The mean radius and contact density of an electron screened by a frozen 1s cloud, for l = 0

One particle moves in the 3D continuum with H = −½∇² + V, where V = −1/r + (−1/r − 3/2) exp(−3r). Its lowest state with angular momentum l = 0 is ψ, with energy E₀. Enclose the mean radius ⟨r⟩ and the contact density 2π|ψ(0)|², using trial functions that are exp(−κr) times a polynomial of n terms. Bounds are rounded outwards. Widths are taken from the printed bounds; other table entries, intermediate steps and diagnostics use unrounded values.

The bound τ is rounded up, except where it multiplies another number. The table's energies E and the margin after “within” are rounded up too.

The cloud's potential is positive, so V ≥ −2/r, and the second l = 0 level is at least that Coulomb problem's, β = −1/2.

Take the radial trial function φ = g = exp(−2r). Averages over the density g²r² are [rᵏ exp(−μr)] = 32(k + 2)!/(4 + μ)^(k + 3). Hφ = hg, with h = 1/r − 2 + (−1/r − 3/2) exp(−3r). So E = [h] = 2 − 2 − 32/49 − 96/343 = −320/343 ≈ −0.93294, and [h²] = 40034/42875 ≈ 0.933738, which before rounding leaves the variance σ² ≈ 0.063352. By Temple and Eckart, φ's angle to ψ has tan θ ≤ τ = σ/(β − E) = 0.25170/0.43294 ≈ 0.5814.

A small angle alone does not bound an unbounded A. But expanding ⟨ψ|A|φ⟩ about either state shows that their means differ by at most τ(Δ + Δ_ψ), where Δ and Δ_ψ are the standard deviations of A in φ and ψ. For A = r, φ has ⟨A⟩ = 3/4 = 0.75 and ⟨A²⟩ = 3/4, so Δ = 0.4330. The gap limits ψ's spread: Aψ's excited part has the energy ½⟨A′²⟩, so Δ_ψ² ≤ ⟨A′²⟩/(2(β − E)) ≤ 1.075². So ⟨A⟩ ≤ 0.7500 + 0.5814×(0.4330 + 1.075) ≈ 1.627. From below, A ≥ 0 is enough (Weinhold): ⟨A⟩ ≥ ⟨ψ|A|φ⟩²/0.7500 ≥ (0.7500 − 0.5814×0.4330)²/(0.7500(1 + τ²)) ≈ 0.2474.

Schwinger's identity gives 2π|ψ(0)|² = ⟨V′⟩, so take A = V′ = 1/r² + (1/r² + 3/r + 9/2) exp(−3r), which lies between 0 and 2/r² ≤ 16T by Hardy's inequality. For l = 0, the kinetic energy T obeys T/2 − 2/r ≥ −4, so T ≤ 2(H + 4). The error δ = φ − ψ cos θ has ‖δ‖² ≤ τ²/(1 + τ²) = 0.253 and, by Temple, ⟨δ|H − E₀|δ⟩ = E − E₀ ≤ σ²/(β − E) = 0.1464. So ⟨δ|T|δ⟩ ≤ 2(0.146 + 0.253×3.067) ≈ 1.85. In φ, ⟨A⟩ = 5272/343 ≈ 15.37, and since √⟨A⟩ is a norm, cos θ √⟨A⟩ in ψ is within 5.43 of 3.920. That gives [0, 117] for 2π|ψ(0)|².

Each row takes the round κ with the least τ, in a range set by a numerical estimate of ⟨r⟩, with round coefficients up to n = 2 and Ritz vectors beyond, all evaluated in exact rationals. The times leave out the search:
n | κ | ms | E | σ | τ | ⟨r⟩ in φ | in ψ | ⟨V′⟩ in φ | in ψ
1 | 2 | 0.5 | −0.932944 | 0.252 | 0.582 | 0.7500 | [0.24, 1.63] | 15.37 | [0, 117]
2 | 2 | 0.7 | −0.948801 | 0.207 | 0.461 | 0.7856 | [0.34, 1.49] | 13.91 | [0.0, 81.9]
3 | 2 | 2 | −0.966210 | 0.0155 | 0.0334 | 0.8966 | [0.859, 0.950] | 12.03 | [9.7, 14.7]
4 | no smaller τ found | – | – | – | – | – | – | – | –
6 | 7/3 | 6 | −0.966269 | 0.00203 | 0.00436 | 0.8992 | [0.894, 0.907] | 12.00 | [11.68, 12.33]
8 | 5/2 | 11 | −0.966270 | 0.000571 | 0.00123 | 0.8993 | [0.8979, 0.9013] | 12.00 | [11.91, 12.10]
12 | 8/3 | 17 | −0.966270 | 3.32×10⁻⁵ | 7.13×10⁻⁵ | 0.89929 | [0.89920, 0.89941] | 12.000 | [11.994, 12.006]

The last intervals are 0.023% and 0.10% of their middles wide. Finite differences (uncertified) give ⟨r⟩ = 0.8993 and 2π|ψ(0)|² = 12.00, and the rest of the spectrum from −0.161, so β keeps 58% of the gap. The worked φ's true tan θ is 0.16, against 0.59. For ⟨r⟩, the true Δ_ψ is 0.552, against the last row's bound of 1.04. The worked φ's own value at the origin would give 16.00, and its ⟨V′⟩ is 15.37.